The monomer–dimer gas on a three-dimensional net with coordination 4 and 5

The infinite net has sites A to E in each cell (r₁,r₂,r₃). The bonds are A–A(0,0,1), A–C, A–D, A–D(0,−1,0), B–B(0,0,1), B–D, B–E, B–E(0,−1,0), C–C(0,0,1), C–E(−1,0,0), D–D(0,0,1), E–E(0,0,1) and their translates, where a bare letter means cell 0. Dimers cover bonds, no two sharing a site, with activity z = 1/4. Bound the pressure p = lim (ln Z)/N per site.

Bounds are rounded outwards (lower ones down, upper ones up). Gaps and percentages come from the printed numbers.

By Heilmann–Lieb the matching polynomial's roots are real, with squares x ≤ 4(5 − 1) = 16. So p is the mean of g(x) = ½ ln(1 + (1/4)x), whose derivatives alternate in sign. By Godsil, ⟨xᵏ⟩ counts closed walks of length 2k on the tree of self-avoiding paths.

From A or E, the paths of 1, 2, … steps number 5, 19, 72, 266, 994, and the closed walks of 2, 4, … steps 5, 5² + 4×4 + 3 = 44, 5³ + 2×5×19 + 4×4² + 3² + 72 = 460, then 5242 and 62960.
From B or D, the paths of 1, 2, … steps number 5, 20, 78, 286, 1054, and the closed walks of 2, 4, … steps 5, 5² + 5×4 = 45, 5³ + 2×5×20 + 5×4² + 78 = 483, then 5641 and 69207.
From C, the paths of 1, 2, … steps number 4, 14, 54, 202, 766, and the closed walks of 2, 4, … steps 4, 4² + 2×4 + 2×3 = 30, 4³ + 2×4×14 + 2×4² + 2×3² + 54 = 280, then 2938 and 33180.
With seven rings of 4 bonds per cell, the mean first departs from that on the tree of all non-reversing paths at k = 4: 4952 − 8×7/5 = 24704/5.

For k = 0, 1, …, the moments mₖ = ⟨xᵏ⟩ begin 1, 24/5, 208/5, 2166/5, 24704/5, 297514/5, 3715042/5, 47601382/5. The means of (16 − x)xᵏ begin 56/5, 176/5, 1162/5, 9952/5, 19550, 1045182/5.

A Gauss, Radau or Lobatto rule replaces the spectrum by a few weighted nodes with the same moments up to order K, fixing none, one or both ends of x's range as nodes. The others are the roots of a polynomial that is orthogonal under the weight which vanishes at those ends. The rule integrates a Hermite interpolant of g, whose remainder has one sign, so rules with a node at 0 give lower bounds and the others upper bounds.
K = 1: Lobatto gives (7/10) g(0) + (3/10) g(16), so p ≥ 0.241.
   Gauss gives g(24/5), so p ≤ 0.395.
K = 2: Radau gives (29/65) g(0) + (36/65) g(26/3), so p ≥ 0.319.
   Radau gives (196/225) g(22/7) + (29/225) g(16) ≈ 0.253 + 0.104, so p ≤ 0.357.
K = 3: Lobatto gives 0.3668 g(0) + 0.5673 g(581/88) + (109/1654) g(16) ≈ 0 + 0.2765 + 0.0530, so p ≥ 0.329.
   Gauss, from the roots of 232x² − 2919x + 4360, gives 0.6635 g(1.732) + 0.3365 g(10.85) ≈ 0.1194 + 0.2207, so p ≤ 0.341.
K = 4: Radau, from the roots of 2180x² − 35592x + 111719, gives 0.2825 g(0) + 0.493414 g(4.24001) + 0.22404 g(12.087) ≈ 0 + 0.178297 + 0.155900, so p ≥ 0.3341.
   Radau, from the roots of 8524x² − 88200x + 100327, gives 0.5808 g(1.301) + 0.3830 g(9.046) + 0.03623 g(16) ≈ 0.0818 + 0.2264 + 0.0292, so p ≤ 0.3374.
K = 5: Lobatto, from the roots of 100327x² − 1409944x + 3635799, gives 0.247657 g(0) + 0.458707 g(3.40243) + 0.272744 g(10.6511) + 0.0208921 g(16) ≈ 0 + 0.14117 + 0.17704 + 0.01681, so p ≥ 0.33502.
   Gauss, from the roots of 157827x³ − 3178016x² + 15652899x − 11299106, gives 0.4748 g(0.8683) + 0.36692 g(6.4144) + 0.15826 g(12.853) ≈ 0.04664 + 0.17555 + 0.11381, so p ≤ 0.33600.

Gaps are relative to the last row's midpoint, p ≈ 0.336, and some odd K are skipped.
K | p ≥ | p ≤ | gap/p
6 | 0.33544 | 0.33576 | 0.095%
7 | 0.33552 | 0.33563 | 0.033%
8 | 0.335563 | 0.335597 | 0.010%
10 | 0.3355761 | 0.3355800 | 0.0012%
12 | 0.33557762 | 0.33557807 | 0.00013%
13 | 0.33557773 | 0.33557789 | 4.8×10⁻⁵%
These rules and 13 exact moments took 4 s. The Mayer series begins 3/5 − 13/20 + 361/320 − 193/80 ≈ −1.334, with growing terms. At K = 8, knowing only x ≤ 32 gives p ≤ 0.335610, and having no ceiling p ≤ 0.335622, which multiply the gap by 1.4 and 1.7.

The covered share of the sites is ρ = ⟨zx/(1 + zx)⟩. Its derivatives in x alternate too, and the rules without the top node are Padé approximants. These are the first few.
ρ ≤ 24z/(5 + 24z) ≤ 0.5455
ρ ≥ 72z/(15 + 130z) ≥ 0.3789
ρ ≤ (5568z + 21800z²)/(1160 + 14595z + 21800z²) ≤ 0.4464
ρ ≥ (52320z + 400768z²)/(10900 + 177960z + 558595z²) ≥ 0.4222
ρ ≤ (3787848z + 43444368z² + 56495530z³)/(789135 + 15890080z + 78264495z² + 56495530z³) ≤ 0.4314
K = 13 gives 0.4289469 ≤ ρ ≤ 0.4289490. The Bethe approximation, which ignores rings, gives p ≈ 0.33544, and that lies 0.041% of p below the lower bound.